A wire with seven sharp bends

A hard-walled strip of width 1 has mitred corners. Its centre line comes from infinity, turns 75° left at A, runs 2, turns 120° right at B, runs 2.5, turns 120° left at C, runs 2.5, turns 30° right at D, runs 0.5, turns 45° left at E, runs 1.5, turns 120° right at F, runs 3.5, turns 60° right at G, and goes on for ever. Bound the eigenvalues λₙ of −∇² below the continuum's edge π².

Bounds are rounded outwards (lower ones down, upper ones up). Gaps and binding energies come from the printed numbers.

A 60° sector of radius 2 fits into the outer corner at B, out to the inner corner. The first zero of J₃ is below 6.381, so λ₁ ≤ (6.381/2)² ≤ 10.18, too high to show binding.

Let the two leads start 1/4 beyond the first and last inner corners. Cut each lead off. A hard wall at the cut raises the levels. A Robin wall with the coefficient κ = √(t − ε), where t is that lead's threshold, can only lower any level that lies below the energy ε. With ε at the edge, finite elements (Lehmann–Goerisch from below, Ritz from above) bracket the count:

lead kept, in widths | Robin levels ≥ | hard levels ≤ | count | time
0 | 7.601, 7.883, 8.256, 9.547, 9.610, 10.63 | 7.626, 7.887, 8.320, 10.51 | 3 to 5 | 0.7 s
1/2 | 7.611, 7.884, 8.282, 9.637, 9.691, 10.62 | 7.619, 7.887, 8.301, 10.25 | 3 to 5 | 0.7 s
3/2 | 7.614, 7.884, 8.290, 9.707, 9.752, 10.57 | 7.616, 7.886, 8.294, 9.927 | 3 to 5 | 0.8 s

Putting ε at each level gives the lower bounds below, and trial tails that decay at the rate κ give the upper ones. Binding is the edge minus the upper bound.

n | κ | lower | upper | binding/edge | gap/binding
1 | 1.501 | 7.61517 | 7.61551 | 22.8% | 0.015%
2 | 1.408 | 7.88527 | 7.88559 | 20.1% | 0.016%
3 | 1.255 | 8.29168 | 8.29214 | 16.0% | 0.029%
4 | 0.3181 | 9.76828 | 9.76835 | 1.03% | 0.069%
5 | 0.2365 | 9.81338 | 9.81356 | 0.57% | 0.32%

So exactly five levels lie below the edge, and the hard walls miss two. By the same method, a lone bend has its lowest level in [9.8597, 9.8599] at 30°, [9.8208, 9.8210] at 45°, [9.7195, 9.7199] at 60°, [9.5159, 9.5166] at 75° and [7.9131, 7.9186] at 120°. So by the upper bounds λ₁ binds 1.16 times as strongly as the sharpest bend alone. The table gives the trial probabilities (uncertified).

n | AB | BC | CD | DE | EF | FG | both ends
1 | 24.1% | 53.4% | 21.5% | 0.1% | 0.2% | 0.1% | 0.6%
2 | 0.4% | 0.3% | 0.8% | 2.2% | 48.0% | 48.3% | <0.1%
3 | 29.1% | 37.4% | 31.1% | 0.1% | 0.2% | 0.3% | 1.8%
4 | <0.1% | <0.1% | 0.2% | 0.2% | 0.6% | 34.1% | 64.9%
5 | 15.1% | 3.8% | 0.6% | <0.1% | <0.1% | 0.1% | 80.4%